A donor in a parabolic dot and a magnetic field

The confinement has ω_x = 4, ω_y = 4 and ω_z = 4, and B = 0.25 lies along z. In effective atomic units and without spin, H = ½(p + A)² + 8x² + 8y² + 8z² − 1/r, with A = (−0.125y, 0.125x, 0). Enclose E, the lowest level with L_z = m = −1 and odd parity under z → −z, in the 3D continuum.

Bounds, including intermediate ones, are rounded outwards (lower ones down, upper ones up). Gaps and percentages come from the printed numbers.

In this sector H = H₀ − 1/r with H₀ = ½p² + 8.0078125ρ² + 8z² − 0.125, where ρ² = x² + y². Its transverse frequency is 4.002. Its spectrum in the sector starts at E₀ = 2·4.002 + 1.5·4 − 0.125 ≈ 13.88.

Dropping the harmonic terms leaves the Coulomb level n = 3, so E ≥ −1/18 − 0.125. By the diamagnetic inequality in the half-space z > 0, 0.065(p + A)² − 1/r ≥ −0.125/0.13. The rest of H is at least 12.952, so E ≥ 11.990. The tangent 8.0078125ρ² ≥ 3.996 − 0.49875/ρ² turns |m| = 1 into 0.05 and n into 2.05, so dropping the well in z, E ≥ 3.752. Giving 0.0435p² to the attraction puts its level n = 3 at −(1/18)/0.087. Then H₀ − 0.0435p² starts at 14.004·√0.913 − 0.125 ≥ 13.255. Together, E ≥ 12.616. From above, the trial function r² e^(−λr) with nℓ = 3d has ⟨H⟩ = 0.5λ² − (1/3)λ − 0.125 + 112.0625/λ², and λ = 4 gives E ≤ 13.546.

To prove E ≥ ε, show that H − ε has no negative eigenvalue. For a share t of the kinetic energy, write H − ε = [t(p² + λ²)/2 − 1/r] + W. The bracket is diagonal in the Sturmians, which are Coulomb functions with the common exponent λ and ⟨1/r⟩ = 1. Its entries are tλn − 1, with n = radial nodes + ℓ + 1, so only the first few are negative. If W ≥ 0, then W ≥ WP(PWP)⁻¹PW for any projector P (Aronszajn), and with P on a few Sturmians that leaves a finite matrix. For one function φ, with w = ⟨s, Wφ⟩ on each Sturmian s, the determinant changes sign, so that one negative eigenvalue is lifted, if ⟨φ, Wφ⟩ + Σw²/(tλn − 1) < 0. Sturmians left out of a table have w = 0.

Take t = 0.07091, λ = 4.5 and ε = 12.653. Then H₀ − 0.035455p² starts at 14.004·√0.92909 − 0.125 ≥ 13.373. That is at least ε + tλ²/2 = 13.37096375, so W ≥ 0. For the single Sturmian φ with nℓ = 3d,
  Wφ = [12.542715/r − 22.903 + 8.0078125ρ² + 8z²]φ.
The table has each operator's element between s and φ at λ = 1. By scaling, w is their sum with the weights −22.903/4.5 ≈ −5.089556, 8.0078125/4.5³ ≈ 0.08787723 and 8/4.5³ ≈ 0.08779150, plus 12.542715 for s = φ.
s (nℓ) | overlap | ρ² | z² | w | tλn − 1 | w²/(tλn − 1)
3d | 3 | 24 | 18 | 0.9633 | −0.042715 | −21.72
4d | −√6/2 | −12√6 | −9√6 | 1.715 | 0.27638 | 10.64
5d | 0 | 24√21/7 | 18√21/7 | 2.415 | 0.595475 | 9.794
5g | 0 | −30√14/7 | 30√14/7 | −0.001375 | 0.595475 | 3.2e-6
6d | 0 | −6√14/7 | −9√14/14 | −0.4930 | 0.91457 | 0.2658
6g | 0 | 6√35/7 | −6√35/7 | 4.347e-4 | 0.91457 | 2.1e-7
The last column and ⟨φ, Wφ⟩ = 0.9633 add up to −0.057 < 0. That lifts the bracket's only negative entry, so E ≥ 12.653.

Now P takes all Sturmians with n ≤ N. The upper bound is Rayleigh–Ritz's in the same shells, with its own λ, and both are checked in interval arithmetic.
N | functions | λ | t | lower | upper | gap/binding | seconds, given λ
3 | 1 | 4.5 | 0.07091 | 12.654 | 13.55 | 0.73 | 0.03
4 | 2 | 6 | 0.04874 | 12.656 | 12.89 | 0.19 | 0.04
5 | 4 | 5 | 0.06219 | 12.6590 | 12.725 | 0.054 | 0.04
7 | 9 | 5 | 0.06217 | 12.6594 | 12.671 | 0.0095 | 0.01
9 | 16 | 6 | 0.0486 | 12.65937 | 12.66002 | 5.3e-4 | 0.04
12 | 30 | 8 | 0.03122 | 12.6595309 | 12.6595422 | 9.3e-6 | 0.04
16 | 56 | 8 | 0.03121 | 12.65953270 | 12.65953325 | 4.5e-7 | 0.05
λ and t are only roughly tuned in each row, so a row can do worse than an earlier bound. With E₀ ≈ 13.878905297, the binding energy obeys 1.21937204 ≤ E₀ − E ≤ 1.21937260, and relative gaps use its lower end. The earlier lower bounds fall short of the best upper one by 1050% (free atom), 55% (diamagnetic inequality), 731% (tangent), 3.6% (shared kinetic energy) and 0.54% (one-function projection).

Keeping only the lowest angular momenta, at N = 9 and the same λ, with t searched afresh:
max ℓ | its weight in ψ at N = 16 (uncertified) | lower | upper
2 | 0.999999956 | 12.65937 | 12.66002
4 | 4.4e-8 | 12.65937 | 12.66002
6 | <1e-12 | 12.65937 | 12.66002

The best Ritz function's moments (uncertified), with the first trial's in brackets, are ⟨1/r⟩ ≈ 1.24 (1.33), ⟨ρ²⟩ ≈ 0.478 (0.500) and ⟨z²⟩ ≈ 0.359 (0.375).

Varying a factor on the confining frequencies:
factor | E₀ | binding at least | at most
0.3 | 4.088 | 0.6761 | 0.6762
0.7 | 9.681 | 1.0229 | 1.0231
1 | 13.88 | 1.2193 | 1.2194
1.4 | 19.48 | 1.4397 | 1.4399

The sector's lowest level of H + gρ² is concave in g, and its slope is the mean ⟨ρ²⟩. So the chords between lower bounds at ±g and E ≤ 12.65953325 enclose that mean.
g | lower at g | lower at −g | mean ≥ | ≤
2 | 13.56499264 | 11.63755870 | 0.452 | 0.511
0.2 | 12.75462600 | 12.56329599 | 0.4754 | 0.4812
0.02 | 12.66909280 | 12.64996117 | 0.47797 | 0.47861
The magnetic moment is −dE/dB = 0.5 − 0.0625⟨ρ²⟩, so it lies between 0.470086 and 0.470127.